H₂⁺ in a hard spheroid

Let r₁ and r₂ be the distances from z = −0.5 and z = 0.5 on the axis. An electron is kept to r₁ + r₂ < 5, with ψ = 0 on the boundary and H = −½∇² − 1/r₁ − 1/r₂, in atomic units. Enclose E, the lowest level with L_z = 1, in the 3D continuum.

Bounds are rounded outwards (lower ones down, upper ones up), as are the least and greatest ratios before they are added. Gaps come from the printed numbers.

Removing the wall and merging the charges gives E ≥ −1/2.

With ξ, η = (r₁ ± r₂) and ψ = (x + iy) f(ξ)g(η), 2r₁r₂(H − ε)ψ/ψ = α(ξ) + β(η), where
  αf = (1 − ξ²)f″ − 4ξf′ − (½εξ² + 2ξ)f,
  βg = (η² − 1)g″ + 4ηg′ + ½εη²g.
For positive f and g that vanish at the wall, min α + min β ≥ 0 proves E ≥ ε, and max α + max β ≤ 0 proves E ≤ ε, since (H − ε)ψ/ψ then has one sign (Barta). Put ξ = 1 + 4t in f and η = 1 − 2t in g, with derivatives in t from now on. When a quotient's numerator and denominator are expanded in t^j(1 − t)^(n − j), it is a weighted mean of the ratios of their coefficients.

At ε = 0.15:
  αf = −(½t + t²)f″ − (1 + 4t)f′ − (2.075 + 8.6t + 1.2t²)f, and a finite α needs f″(1) = −(10/3)f′(1),
  f = (1 − t)(59 − 67t + 27t² − 4t³) = 59 − 126t + 94t² − 31t³ + 4t⁴,
  α = (3.575 − 20.375t + 43.375t² − 31.5t³ + 2t⁴ + 4.8t⁵)/(59 − 67t + 27t² − 4t³),
  with ratios 3.575/59 ≈ 0.0606, −2.5/228 ≈ −0.0110, −2.375/349 ≈ −0.0068, (97/8)/265 ≈ 0.0458, 5.5/100 ≈ 0.0550, 1.875/15 ≈ 0.1250.
  βg = −(t − t²)g″ − (2 − 4t)g′ + (0.075 − 0.3t + 0.3t²)g,
  g = 32 + t − t²,
  β = (0.4 + 0.475t − 0.775t² + 0.6t³ − 0.3t⁴)/(32 + t − t²),
  with ratios 0.4/32 ≈ 0.0125, 2.075/129 ≈ 0.0161, 3.05/194 ≈ 0.0157, 2.075/129 ≈ 0.0161, 0.4/32 ≈ 0.0125.
Since −0.011 + 0.012 > 0, E ≥ 0.15.

At ε = 0.18:
  αf = −(½t + t²)f″ − (1 + 4t)f′ − (2.09 + 8.72t + 1.44t²)f,
  f = (1 − t)(23 − 24t + 5t² + 5t³ − 4t⁴ + t⁵) = 23 − 47t + 29t² − 9t⁴ + 5t⁵ − t⁶,
  α = (−1.07 − 2.4t + 23.71t² − 71.49t³ + 82.56t⁴ − 28.41t⁵ − 2.96t⁶ − 1.44t⁷)/(23 − 24t + 5t² + 5t³ − 4t⁴ + t⁵),
  with ratios −1.07/23 ≈ −0.0465, −9.89/137 ≈ −0.0722, −13.16/344 ≈ −0.0383, −26.39/475 ≈ −0.0556, −51.75/391 ≈ −0.1324, −31.04/192 ≈ −0.1617, −1.4/52 ≈ −0.0269, −1.5/6 ≈ −0.2500.
  βg = −(t − t²)g″ − (2 − 4t)g′ + (0.09 − 0.36t + 0.36t²)g,
  g = 25 + t − t²,
  β = (0.25 + 1.09t − 1.45t² + 0.72t³ − 0.36t⁴)/(25 + t − t²),
  with ratios 0.25/25 ≈ 0.0100, 2.09/101 ≈ 0.0207, 3.32/152 ≈ 0.0218, 2.09/101 ≈ 0.0207, 0.25/25 ≈ 0.0100.
Since −0.026 + 0.022 < 0, E ≤ 0.18.

Polynomials fitted to flatten α and β do better, and are checked exactly. Numerical solutions guide the fits and each ε. The ranges are taken at ε ≈ E, and gaps are relative to the rise 0.663 above the free level for charge 2. Degree 2 gave no enclosure.
degree | range of α | range of β | lower | upper | relative gap | seconds
3 | 0.50 | 1.7e-4 | −0.03 | 0.26 | 0.44 | 0.3
4 | 0.068 | 1.2e-7 | 0.157 | 0.207 | 0.075 | 0.3
6 | 0.0098 | 4.5e-11 | 0.1611 | 0.1648 | 0.0056 | 0.2
8 | 0.0010 | 1.1e-14 | 0.16243 | 0.16278 | 5.3e-4 | 0.2
11 | 2.9e-5 | 4.0e-16 | 0.1625957 | 0.1626055 | 1.5e-5 | 0.2
15 | 2.3e-7 | 3.0e-16 | 0.162600456 | 0.162600535 | 1.2e-7 | 0.3
α and β approach the separation constants −0.01623 and 0.01623 (uncertified).

Scaling the wall and both foci together:
focus's z | lower | upper
0.35 | 1.28522 | 1.28523
0.45 | 0.39500 | 0.39501
0.5 | 0.16260 | 0.16261
0.7 | −0.24725 | −0.24724